Magnetization steps of spins 1/2 on a triangulated polyhedron with 18 vertices

All 18 sites have spin s = 1/2. H = Σ J Sᵢ·Sⱼ over 48 bonds:
J = 1 on the path 1–2–…–18, 1–5, 1–7, 1–8, 2–4, 2–5, 2–8, 2–9, 3–9, 3–15, 4–13, 4–14, 4–15, 5–7, 5–13, 6–12, 6–13, 7–11, 7–12, 8–10, 8–11, 9–15, 9–17, 10–17, 11–17, 11–18, 12–16, 12–18, 13–16, 14–16, 15–17, 16–18
Bound the lowest energy E(S) of each total spin. With M the total Sᶻ, which M are provably the ground state's in H − hM?

Bounds on E(S) are rounded outwards (lower ones down, upper ones up), and the largest ε is rounded up. Gaps, steps and percentages come from the printed numbers.

The polarized state has E(9) = 48×0.25 = 12. A magnon Σ uᵢS⁻ᵢ lowers this by ε if εuᵢ = Σⱼ J sⱼ(uᵢ − uⱼ). Here Σⱼ J sⱼ is 2 on {1,3,6,10,14,18} and 3 on {2,4,5,7,8,9,11,12,13,15,16,17}, which leads to ε(ε − 1)(ε − 3)³(ε − 4)(ε² − (11/2)ε + 27/4)²(ε⁴ − (23/2)ε³ + (93/2)ε² − (609/8)ε + 639/16)² = 0. The largest ε is the top root of ε⁴ − (23/2)ε³ + (93/2)ε² − (609/8)ε + 639/16, just under 4.3162 (2-fold). Magnons are bosons whose hard cores and SᶻSᶻ repulsion (J > 0) only raise the energy, so E(9 − k) ≥ 12 − 4.3162k, and ε is the saturation field.

For S = 6, split H − 4.5M into solvable pieces and their symmetry images, whose minima add up to a lower bound. S(A) sums the spins on the sites A, and a ⊗ b → c gives the sizes of two spins and of their sum. M′ is a piece's own M:
  0.5 S₂·S(1,3) − 0.75M′ is least at 1/2 ⊗ 1 → 1/2: 0.5×(−1) − 0.75×(1/2) = −0.875; likewise S₈·S(1,10), S₉·S(3,10), S₁₂·S(6,18), S₁₃·S(6,14) and S₁₆·S(14,18)
  0.25 S(1,2,5)² − 0.75M′ is least at spin 1/2: 0.25×0.75 − 0.75×(1/2) = −0.1875 [12 images]
  0.25 S(1,5,7)² − 0.75M′ is least at spin 1/2: 0.25×0.75 − 0.75×(1/2) = −0.1875; likewise S(3,4,15)², S(4,14,15)², S(5,6,7)², S(10,11,17)² and S(11,17,18)²
  0.25 S(2,4,5)² − 0.75M′ is least at spin 1/2: 0.25×0.75 − 0.75×(1/2) = −0.1875; likewise S(4,5,13)², S(7,8,11)², S(7,11,12)², S(9,15,17)² and S(15,16,17)²
  0.5 S(2,8,9)² − 1.5M′ is least at spin 1/2: 0.5×0.75 − 1.5×(1/2) = −0.375; likewise S(12,13,16)²
Bonds in several pieces get their full J: 2×0.5 = 1 on 1–2, 1–5, 2–4, 4–5, 4–15 (and bonds equivalent by symmetry). The pieces' fields total 5×0.75 = 3.75 on 1, 3, 6, 10, 14, 18; 1.5 + 4×0.75 = 4.5 on 2, 8, 9, 12, 13, 16; 6×0.75 = 4.5 on 4, 5, 7, 11, 15, 17. The field missing on single spins costs at most 6×0.75×(1/2) = 2.25. Subtract the squares' s(s+1) terms, 15.75. The sum is −6×0.875 − 12×0.1875 − 6×0.1875 − 6×0.1875 − 2×0.375 − 2.25 − 15.75 = −28.5, so at M = S, E(S) ≥ −28.5 + 4.5S.

A moment bound minimizes ⟨H⟩ requiring only ⟨O†O⟩ ≥ 0 for spin polynomials O of a given degree, and that S² acts as S(S+1) in the moments used. From degree 2 it also uses two facts about a sector's lowest state: ⟨[H, Sᵢ·Sⱼ×Sₖ]⟩ = 0, and ⟨[O, [H, O]]⟩ ≥ 0 for O = Σ c Sᵢ·Sⱼ. At S = 6 the sizes are 20 (<0.1 s) and 854 (4 s) moments. Certified bounds on E(S), with the pieces retuned for each S:
S | multiplets | magnons ≥ | pieces ≥ | degree 1 ≥ | degree 2 ≥ | trial ≤
8 | 17 | 7.683 | 7.500 | −3.568 | 7.533 | 7.684
7 | 135 | 3.367 | 3.000 | −7.016 | 3.319 | 3.656
6 | 663 | −0.949 | −1.500 | −9.958 | −0.302 | 0.009
5 | 2244 | −5.265 | −6.000 | −12.404 | −3.307 | −2.874
4 | 5508 | −9.581 | −9.000 | −14.372 | −5.725 | −5.206
3 | 9996 | −13.898 | −12.000 | −15.883 | −7.578 | −7.029
2 | 13,260 | −18.214 | −12.000 | −16.969 | −8.895 | −8.252
1 | 11,934 | −22.530 | −12.000 | −17.663 | −9.684 | −9.099
0 | 4862 | −26.846 | −12.000 | −18.001 | −9.966 | −9.539

Relative to the spectrum's width, about 12 + 9.539 = 21.539, the worst gaps to the trial energies are 80% for magnons (at S = 0), 23% for pieces (at S = 3), 52% for degree 1 (at S = 8) and 3.0% for degree 2 (at S = 2).

M = S is lowest wherever its trial energy − hS is below the lower bound − hS′ of every other spin S′. That proves these steps below saturation:
  M = 6 between h = 0.009 + 3.307 = 3.316 and 3.367 − 0.009 = 3.358
  M = 7 between h = 3.656 + 0.302 = 3.958 and 7.683 − 3.656 = 4.027
The widest of these, at 7/9 of the full M, spans 1.6% of the saturation field. The table leaves M = 0, 1, 2, 3, 4, 5 and 8 undecided.